An electron in a layer with a Coulomb-like wall potential and an electric field: hypervirial bounds

In effective atomic units, H = −½ d²/dz² − 0.5/z + 0.1z acts in the 1D continuum region 0 < z < 6, with ψ = 0 on both walls. The electric force is 0.1, towards the left wall. Use moments of the density to locate E, the lowest level, and its force on the wall at z = R = 6, meaning −∂E/∂R at fixed potential.

Bounds, including intermediate ones, are rounded outwards (lower ones down, upper ones up). Gaps come from the printed numbers.

With z = 6x and e = 72E, u = ψ obeys −u″ + Qu = eu, where Q = −6/x + (216/5)x. Let ∫u² dx = 1 and w = u′(1)². For g(0) = 0, the commutator with g∂ + ∂g gives ⟨Dg⟩ = g(1)w, where Dg = ½g‴ + 2(e − Q)g′ − Q′g. So
  g = x: w = 2e + 6⟨1/x⟩ − (648/5)⟨x⟩
  g = x²: w = 4e⟨x⟩ + 18 − 216⟨x²⟩
  g = x³: w = 6e⟨x²⟩ + 3 + 30⟨x⟩ − (1512/5)⟨x³⟩
  g = x⁴: w = 8e⟨x³⟩ + 12⟨x⟩ + 42⟨x²⟩ − (1944/5)⟨x⁴⟩
  g = x⁵: w = 10e⟨x⁴⟩ + 30⟨x²⟩ + 54⟨x³⟩ − (2376/5)⟨x⁵⟩
  g = x⁶: w = 12e⟨x⁵⟩ + 60⟨x³⟩ + 66⟨x⁴⟩ − (2808/5)⟨x⁶⟩
  g = x⁷: w = 14e⟨x⁶⟩ + 105⟨x⁴⟩ + 78⟨x⁵⟩ − 648⟨x⁷⟩
If Dg > 0 inside and g(1) ≤ 0, the two sides have opposite signs, so no level has that e. Dg is linear in e, so checking two energies excludes all between. The windows below are placed knowing the levels, from local-energy bounds.

The term 0.1z is at least 0. Removing the wall at z = 6 lowers every level, to the Coulomb level n = 1, so E ≥ −0.5²/(2·1²) = −0.1250. The search therefore starts at e = −9.

g = 3x − 53x² + 216x³ − 401x⁴ + 359x⁵ − 128x⁶ has g(1) = −4 and
  x·Dg = e(6x − 212x² + 1296x³ − 3208x⁴ + 3590x⁵ − 1536x⁶) + 18 − 306x + (6396/5)x² + 5376x³ − (268062/5)x⁴ + (737304/5)x⁵ − (852984/5)x⁶ + (359424/5)x⁷.
At e = −9 that is 18 − 360x + (15936/5)x² − 6288x³ − (123702/5)x⁴ + (575754/5)x⁵ − (783864/5)x⁶ + (359424/5)x⁷, which stays above 2.9 on 0 < x < 1, coming closest near x = 0.40.
At e = 1 that is 18 − 300x + (5336/5)x² + 6672x³ − (284102/5)x⁴ + (755254/5)x⁵ − (860664/5)x⁶ + (359424/5)x⁷, which stays above 0.18 on 0 < x < 1, coming closest near x = 0.37.
This excludes −9 ≤ e ≤ 1.

g = x − 30x² + 151x³ − 351x⁴ + 434x⁵ − 279x⁶ + 74x⁷ has g(1) = 0 and
  x·Dg = e(2x − 120x² + 906x³ − 2808x⁴ + 4340x⁵ − 3348x⁶ + 1036x⁷) + 6 − 87x + (942/5)x² + 4758x³ − (194832/5)x⁴ + (629124/5)x⁵ − (1002324/5)x⁶ + (783432/5)x⁷ − 47952x⁸.
At e = 1 that is 6 − 85x + (342/5)x² + 5664x³ − (208872/5)x⁴ + (650824/5)x⁵ − (1019064/5)x⁶ + (788612/5)x⁷ − 47952x⁸, which stays above 0.19 on 0 < x < 1, coming closest near x = 0.33.
At e = 2 that is 6 − 83x − (258/5)x² + 6570x³ − (222912/5)x⁴ + (672524/5)x⁵ − (1035804/5)x⁶ + (793792/5)x⁷ − 47952x⁸, which stays above 0.1 on 0 < x < 1, coming closest near x = 0.14.
This excludes 1 ≤ e ≤ 2.

g = −14x² + 105x³ − 298x⁴ + 413x⁵ − 284x⁶ + 78x⁷ has g(1) = 0 and
  x·Dg = e(−56x² + 630x³ − 2384x⁴ + 4130x⁵ − 3408x⁶ + 1092x⁷) + 63x − 426x² + 2898x³ − 26490x⁴ + (526542/5)x⁵ − (950868/5)x⁶ + (797472/5)x⁷ − 50544x⁸.
At e = 18 that is 63x − 1434x² + 14238x³ − 69402x⁴ + (898242/5)x⁵ − (1257588/5)x⁶ + (895752/5)x⁷ − 50544x⁸, which stays above 0.19x on 0 < x < 1, coming closest near x = 0.40.
At e = 21 that is 63x − 1602x² + 16128x³ − 76554x⁴ + (960192/5)x⁵ − (1308708/5)x⁶ + (912132/5)x⁷ − 50544x⁸, which stays above 2.8x on 0 < x < 1, coming closest near x = 0.45.
This excludes 18 ≤ e ≤ 21.

Local-energy bounds show that the lowest level is the only one between e = 2 and 18, with the next Δ ≈ 35.7 higher. For each degree of g, linear programs extend chains of excluded windows inwards from those two values until the steps become small, each aimed part of the way to the known level and checked exactly. On what is left, any g with g(1) = 1 puts w between the extremes of Dg.
degree | new windows | e ≥ | e ≤ | gap/Δ | w ≥ | w ≤ | seconds
4 | 0 | 2 | 18 | 0.45 | 0.0 | 8.2 | 0.06
6 | 0 | 2 | 18 | 0.45 | 0.0 | 4.9 | 0.08
8 | 11 | 3.7 | 10.7 | 0.20 | 0.0 | 2.0 | 0.3
10 | 13 | 5.9 | 9.0 | 0.087 | 0.87 | 1.50 | 0.4
12 | 16 | 6.6 | 8.2 | 0.045 | 1.05 | 1.31 | 0.5
14 | 11 | 6.7 | 7.8 | 0.031 | 1.07 | 1.24 | 0.5
16 | 4 | 6.89 | 7.73 | 0.024 | 1.09 | 1.23 | 0.3
The best of these give 0.095 ≤ E ≤ 0.108, and the force w/(2R³) = w/432 lies between 0.00252 and 0.00285.

The eigenfunction has e ≈ 7.189, ⟨1/x⟩ ≈ 4.481, ⟨x⟩ ≈ 0.3096 and ⟨x²⟩ ≈ 0.1193 (uncertified), so the first relation reads w ≈ 14.378 + 26.886 − 40.124 ≈ 1.14.